Sturmian bounds for HeH₅⁶⁺ as a square umbrella

Nucleus 1 (charge 1) is at (0,0,0); nuclei 2–5 (charge 1) are at height z = −1, 1.4 from the z axis, at azimuths 0°, 90°, 180° and 270°; nucleus 6 (charge 2) is at (0,0,2). They are held fixed. An electron in ℝ³, at distances r₁, …, r₆ from them, has H = −½Δ − 1/r₁ − … − 1/r₅ − 2/r₆ in atomic units. We enclose its ground energy E.

Bounds are rounded outwards (lower ones down, upper ones up), and the ratios Mv/v up for E's lower bound and down for its upper one. Gaps and percentages of −E come from the printed bounds.

The point group C₄v makes the sites within {2–5} equivalent. The table gives the distances Rᵢⱼ, the potential of the other charges Zⱼ, and ⟨H⟩ (rounded up) in each nucleus's own 1s orbital. Distances, overlaps and matrices are shown rounded, but used unrounded.
site | to 1 | to 2 | to 3 | to 4 | to 5 | to 6 | Σ Zⱼ/Rᵢⱼ | 1s energy
1 | 0 | 1.72 | 1.72 | 1.72 | 1.72 | 2 | 3.32 | −3.56
2 | 1.72 | 0 | 1.98 | 2.8 | 1.98 | 3.31 | 2.55 | −2.93
6 | 2 | 3.31 | 3.31 | 3.31 | 3.31 | 0 | 1.71 | −3.70
Site 6 gives E ≤ −3.70, and merging all 7 units of charge gives E ≥ −24.5.

In the inner product of −½Δ + k²/2, k/rᵢ = Σₙ Pᵢₙ/n, where Pᵢₙ projects on the n² Sturmians of shell n about site i (hydrogen orbitals, all with exponent k). So H ≥ −k²/2 exactly when K = Σ ZᵢPᵢₙ/n is at most k (Birman–Schwinger). Past shell N, replacing 1/n by 1/(N+1) raises K and gives a lower bound on E, while replacing it by 0 gives an upper bound. As Σₙ Pᵢₙ = 1, either leaves a finite matrix.

For N = 1, K ≤ 3.5 + ½Σ ZᵢPᵢ₁, and that sum's nonzero eigenvalues are those of Mᵢⱼ = S(Rᵢⱼ)Zⱼ, with the overlap S(R) = (1+kR)e^(−kR). For a positive v, the top one lies between the least and greatest (Mv)ᵢ/vᵢ (Collatz–Wielandt). At k = 4.6, S(1.72) = 0.0033, S(1.98) = 0.0011, S(2) = 0.0010 and the rest are under 0.0005. With v = 1 the greatest ratio is 2.002. So K ≤ 3.5 + 2.002/2 ≤ 4.6, and E ≥ −10.58.
For the upper bound, K ≥ Σ ZᵢPᵢ₁. At k = 2, S(1.72) = 0.142, S(1.98) = 0.095, S(2) = 0.092, S(2.8) = 0.024 and S(3.31) = 0.010. Here are M, with its columns summed over equivalent sites, and a v:
M | 1 | 2–5 | 6 | v | Mv/v
1 | 1 | 0.569 | 0.183 | 1 | 2.098
2 | 0.142 | 1.214 | 0.020 | 0 | –
6 | 0.092 | 0.041 | 2 | 6 | 2.015
So K reaches 2.015 ≥ 2, and E ≤ −2.

More shells, with k tuned, give these bounds in interval arithmetic. Only functions invariant under C₄v are needed, as the ground state is positive.
N | functions | tail 7/(N+1) | lower | upper | gap/(−E) | time
1 | 3 | 7/2 | −10.2 | −2.0 | 212% | 30 ms
2 | 10 | 7/3 | −6.73 | −2.36 | 113% | 20 ms
3 | 22 | 7/4 | −5.30 | −3.04 | 58% | 20 ms
4 | 40 | 7/5 | −4.58 | −3.54 | 27% | 20 ms
6 | 104 | 1 | −4.05 | −3.79 | 6.7% | 30 ms
8 | 212 | 7/9 | −3.95 | −3.82 | 3.4% | 90 ms
12 | 612 | 7/13 | −3.898 | −3.859 | 1.0% | 0.5 s
16 | 1336 | 7/17 | −3.889 | −3.870 | 0.49% | 3.9 s
18 | 1850 | 7/19 | −3.887 | −3.872 | 0.39% | 8.1 s
From N = 12 to 18 the gap falls like N^−2.4. The upper bound passes site 6's −3.70 by N = 6. An uncertified Ritz calculation in 303 Gaussians gives −3.881.

A cut only misprices the weight beyond it. Here, uncertified, are the N = 18 trial state's weights ⟨Pᵢₙ⟩ in percent, the Gaussians' ⟨1/rᵢ⟩ = −∂E/∂Zᵢ, and the same derivative of the N = 2 lower bound.
site | n=1 | 2 | 3 | 4 | 5 | 6 | n>6 | ⟨1/rᵢ⟩ | at N=2
1 | 28.2 | 26.1 | 16.4 | 13.6 | 5.4 | 3.1 | 7.2 | 0.922 | 1.22
2 | 3.1 | 10.0 | 21.1 | 22.5 | 12.8 | 8.8 | 21.7 | 0.476 | 1.22
6 | 41.5 | 12.4 | 12.1 | 16.0 | 12.5 | 4.0 | 1.5 | 1.12 | 3.66
So ⟨−½Δ⟩ ≈ −3.881 + 0.922 + 4×0.476 + 2×1.12 ≈ 1.2. Cutting only some sites from 12 shells to 2 drops the lower bound from −3.898 to −6.084 for {2–5} (56% of −E), −4.167 for {6} (6.9%) and −4.069 for {1} (4.4%).

Changing the charge of {2–5}, at N = 12:
charge | E
0.25 | [−2.840, −2.803]
0.5 | [−3.167, −3.113]
0.75 | [−3.507, −3.445]
1 | [−3.898, −3.859]
1.25 | [−4.458, −4.445]
1.5 | [−5.135, −5.121]
E is concave in it, with slope −4⟨1/r₂⟩. So the chords from 1 to 0.75 and 1.25 prove 0.35 ≤ ⟨1/r₂⟩ ≤ 0.599.